The vertical singlet–triplet gap of methyl vinyl ketone, by partitioning

Methyl vinyl ketone, C₄H₆O, has the SMILES C=CC(C)=O, whose order numbers its heavy atoms. Its heavy atoms are held planar, with these (x, y, z) in Å and their images under x → −x: C1 (0, 0.50, 1.61), C2 (0, 1.09, 0.41), C3 (0, 0.38, −0.90), C4 (0, −1.14, −0.93), O5 (0, 1.04, −1.94), H on C1 (0, −0.58, 1.72), H on C1 (0, 1.08, 2.53), H on C4 (−0.88, −1.54, −0.42), H on C4 (0, −1.47, −1.97). The other hydrogens lie on the outer bisectors, with C–H = 1.09 Å. π means odd in x. Ĥ is the Coulomb Hamiltonian of 6 π electrons (32 more are frozen) in 6 orbitals: π₁² π₂² π₃² of Hartree–Fock (RHF) in cc-pVDZ, and the 3 virtual π combinations closest to the STO-3G space. Its rounded integrals define a finite-basis problem, not the continuum one. Energies are in mEh, with totals counted from E(RHF) = −229.822 Eh. The Fock levels are π₁ −600 (41% on C4), π₂ −500 (44% on O5), π₃ −391 (44% on C1), π₄ 176, π₅ 348 (36% on C2) and π₆ 640 (47% each on C4 and H). Percentages are uncertified weights of orbitals on atoms (all H together) and, below, of vectors in excitations i → a of the RHF determinant (only the largest are listed). The active orbitals are then relaxed to minimize the mean energy of the two states below (CASSCF), and keep their names.

Bound G = E(triplet) − E(singlet) between the lowest states of each spin in these orbitals (labels in Cs), from growing sets of perturbatively selected configurations. Bounds are rounded outwards. Widths are taken from the printed bounds; other table entries, intermediate steps and diagnostics use unrounded values.

As an exception, the bounds on G come from the printed bounds on the two energies. The Ritz bound U is rounded up.

Each set starts from the heaviest configuration in its spin's lowest state, as found by an untimed diagonalization. The kept configurations give a Ritz bound U, with residual r. Replacing Ĥ's block among the others by anything smaller gives a lower bound, as a small Schur complement. Two choices are a flat floor q, and a scaled diagonal U + κ(D − U), with D each configuration's mean energy. The best q and κ are found from that whole block, and proved by Cholesky factorizations. For small r, the scaled bound is usually about U − e₂/κ, where e₂ = Σr²/(D − U) is the second-order correction.

The singlet (175 ¹A′ states) starts from RHF's occupations. Its largest second-order terms are 8.83 (π₃² → π₄²), 7.11 (π₂ π₃ → π₄ π₅) and 6.86 (π₂² → π₄²). With a residual norm of 241.08 and q = 247, the flat bound is 125.11 − √(121.89² + 241.08²) ≈ −145.1.
kept | ms | U | ‖r‖ | q | flat bound | e₂ | κ | scaled bound | state that limits κ
1 | 8 | 3.3 | 241 | 247 | −145.1 | 55.2 | 0.35 | −114.1 | 22% π₂ π₃ → π₄²
3 | 7 | −11.0 | 231 | 294 | −142.5 | 46.5 | 0.44 | −106.4 | 26% π₂ π₃ → π₄²
9 | 7 | −42.1 | 172 | 305 | −115.9 | 20.3 | 0.56 | −77.8 | 17% π₂ → π₄
21 | 8 | −57.1 | 111 | 452 | −83.1 | 8.07 | 0.60 | −71.5 | 14% π₂ π₃ → π₄ π₆
43 | 9 | −64.6 | 58.3 | 504 | −71.3 | 1.63 | 0.63 | −67.5 | 14% π₁ π₂ π₃ → π₄ π₅ π₆
79 | 12 | −66.30 | 22.1 | 899 | −66.85 | 0.209 | 0.66 | −66.64 | 16% π₁ π₂ π₃ → π₄ π₅ π₆
With 43 kept, the scaled bound is 0.97 under the uncertified −66.528, and the flat one 4.8. Plain U − e₂ is no bound: with 1 kept it gives −51.9, above that −66.528.

The triplet (189 ³A′ states) starts from π₃ → π₄. Left outside is a state that is 61% π₂ → π₄, too low for a useful κ. With a residual norm of 234.03 and q = 168, the flat bound is 181.82 − √(13.82² + 234.03²) ≈ −52.7.
kept | ms | U | ‖r‖ | q | flat bound | e₂ | κ | scaled bound | state that limits κ
1 | 4 | 195.7 | 234 | 168 | −52.7 | – | – | – | 61% π₂ → π₄
3 | 8 | 126.7 | 207 | 217 | −41.6 | 40.1 | 0.30 | 27.3 | 53% π₂ → π₄
11 | 7 | 102.8 | 167 | 244 | −12.4 | 20.0 | 0.49 | 63.1 | 56% π₂ → π₄
29 | 8 | 90.9 | 122 | 245 | 11.0 | 9.98 | 0.52 | 71.1 | 57% π₂ → π₄
46 | 9 | 83.8 | 79.0 | 252 | 45.9 | 3.62 | 0.58 | 77.3 | 66% π₂ → π₄
85 | 14 | 80.33 | 32.6 | 455 | 77.26 | 0.533 | 0.67 | 79.50 | 19% π₁ π₂ → π₄ π₆
With 46 kept, the scaled bound is 2.5 under the uncertified 79.763, and the flat one 34. Plain U − e₂ is no bound: with 3 kept it gives 86.6, above that 79.763. Ignoring the signs outside the kept 46, as Gershgorin's discs do, would cut κ from 0.58 to 0.10.

Row by row, with the better lower bound, G lies in [−56.0, 309.8], [38.3, 233.1], [105.2, 180.6], [128.2, 162.4], [141.9, 151.3] and [145.80, 146.97]. The last is [3.967, 4.000] eV, with a width of 0.80% of the uncertified |G| = 146.3 mEh. In this space the singlet is lower, as row 2 is the first to show.

Varying C3–O5 (moving its two sides rigidly), with new orbitals and about 45% kept:
C3–O5 | singlet | energy | triplet | energy | G
1.10 Å | ¹A′, 92% RHF's occupations | [−43.33, −43.05] | ³A′, 80% π₃ → π₄ | [109.61, 110.09] | [152.66, 153.42]
1.23 Å | ¹A′, 91% RHF's occupations | [−66.64, −66.30] | ³A′, 74% π₃ → π₄ | [79.50, 80.33] | [145.80, 146.97]
1.40 Å | ¹A′, 87% RHF's occupations | [−24.91, −24.41] | ³A′, 72% π₃ → π₄ | [91.0, 92.8] | [115.41, 117.71]
1.50 Å | ¹A′, 84% RHF's occupations | [15.34, 15.95] | ³A′, 77% π₃ → π₄ | [108.7, 110.4] | [92.75, 95.06]

So G falls at each step from 1.10 Å to 1.50 Å.